Consistent marginals for the spin-(3/2, ½, ½, 3/2) Heisenberg chain of linked tetrahedra

Each cell n ∈ ℤ has spins aₙ, bₙ, cₙ and dₙ of lengths 3/2, ½, ½ and 3/2 (ħ = 1), and

H = Σₙ [aₙ·bₙ + aₙ·cₙ + aₙ·dₙ + bₙ·cₙ + bₙ·dₙ + cₙ·dₙ + 0.75 dₙ·aₙ₊₁].

Bound the ground-state energy per cell, e, by requiring a cluster's density matrix to look translation invariant.

Gaps and percentages come from the printed, rounded numbers, unless stated otherwise.

On the consecutive sites a₁, b₁, c₁, d₁, a₂, b₂, c₂ (written a₁…c₂), sharing each term equally among its copies gives

K = (1/2) (a₁·b₁ + a₂·b₂ + a₁·c₁ + a₂·c₂ + b₁·c₁ + b₂·c₂) + a₁·d₁ + b₁·d₁ + c₁·d₁ + (3/4) d₁·a₂,

whose translates add up to H. The lowest sectors of K begin at −6.625 for total spin ½ (29 multiplets), −6.880 for 3/2 (46) and −6.317 for 5/2 (45). So e ≥ −6.880 (bounds are verified and rounded outwards). Averaged over translations, the true state has the same reduced density matrix (marginal) on a₁b₁c₁ and a₂b₂c₂, and minimizing ⟨K⟩ under that condition raises the bound to −6.019. To see what matters, each row below requires one more operator to have the same mean on all its copies in the cluster. Each was picked for its gain and simplicity, from up to 13 tried at that step.

operator | copies' means in the previous optimal density matrix | e ≥ | part of the full gain so far | lost if only this row is dropped (from unrounded values)
aₙ·bₙ | 0.75, −1.13 | −6.640 | 28% | 64%
aₙ·cₙ | 0.63, −1.16 | −6.288 | 69% | 64%
bₙ·cₙ | 0.25, −0.30 | −6.019 | 100% | 31%

The multipliers of these conditions add terms that cancel between translates. Rounded, they give the certificate

K′ = a₁·b₁ + a₁·c₁ + a₁·d₁ + b₁·c₁ + b₁·d₁ + c₁·d₁ + 0.75 d₁·a₂.

The cluster also holds b₂ and c₂, which this operator leaves free but the sectors count. The lowest sectors of K′ begin at −6.019 for total spin ½, −6.019 for 3/2 and −6.019 for 5/2. So e ≥ −6.019.

Matrix-product states of bond dimension χ give e ≤ −5.329 (χ = 2), −5.631 (χ = 4), −5.687 (χ = 8), −5.718 (χ = 16) and −5.727 (χ = 32). The best product state found has −4.188, so the correlation energy is about 1.539. The table's three lower bounds impose no condition, equal means for the terms of H, and equal marginals. The gap from the third to −5.727 is given relative to the correlation energy.

best cluster tried of each length | states | no condition | terms of H | marginals | gap | time
a₁…a₂ | 256 | −6.019 | −6.019 | −6.019 | 19% | 0.3 s
a₁…b₂ | 512 | −6.958 | −6.019 | −6.019 | 19% | 0.4 s
a₁…c₂ | 1024 | −6.880 | −6.019 | −6.019 | 19% | 0.5 s
a₁…d₂ | 4096 | −6.019 | −6.019 | −6.019 | 19% | 2 s
b₁…b₃ | 8192 | −7.510 | −6.019 | −6.019 | 19% | 6 s

Hence −6.019 ≤ e ≤ −5.727. On b₁…b₃, operators outside H add nothing to the digits of −6.019.

uncertified mean | optimum on 7 spins | on 9 | trial state
aₙ·bₙ | 0.000 | 0.000 | −0.0001
aₙ·cₙ | 0.000 | 0.000 | 0.0001
aₙ·dₙ | −3.141 | −3.141 | −3.032
bₙ·cₙ | −0.750 | −0.750 | −0.750
bₙ·dₙ | 0.000 | 0.000 | 0.0001
cₙ·dₙ | 0.000 | 0.000 | −0.0001
dₙ·aₙ₊₁ | −2.837 | −2.837 | −2.595

With coefficient g on O = dₙ·aₙ₊₁, equal marginals within b₁…b₃ and freshly optimized trial states with χ ≤ 16 give:

g | e ≥ | e ≤ | product state | gap | ⟨O⟩ at the optimum | in the trial state
0.375 | −5.035 | −4.839 | −3.344 | 13% | −2.317 | −1.767
0.75 | −6.019 | −5.718 | −4.188 | 20% | −2.837 | −2.590
1.125 | −7.129 | −6.757 | −5.031 | 22% | −3.060 | −2.919
1.5 | −8.304 | −7.890 | −5.875 | 21% | −3.193 | −3.098
2.25 | −10.765 | −10.281 | −7.562 | 18% | −3.355 | −3.266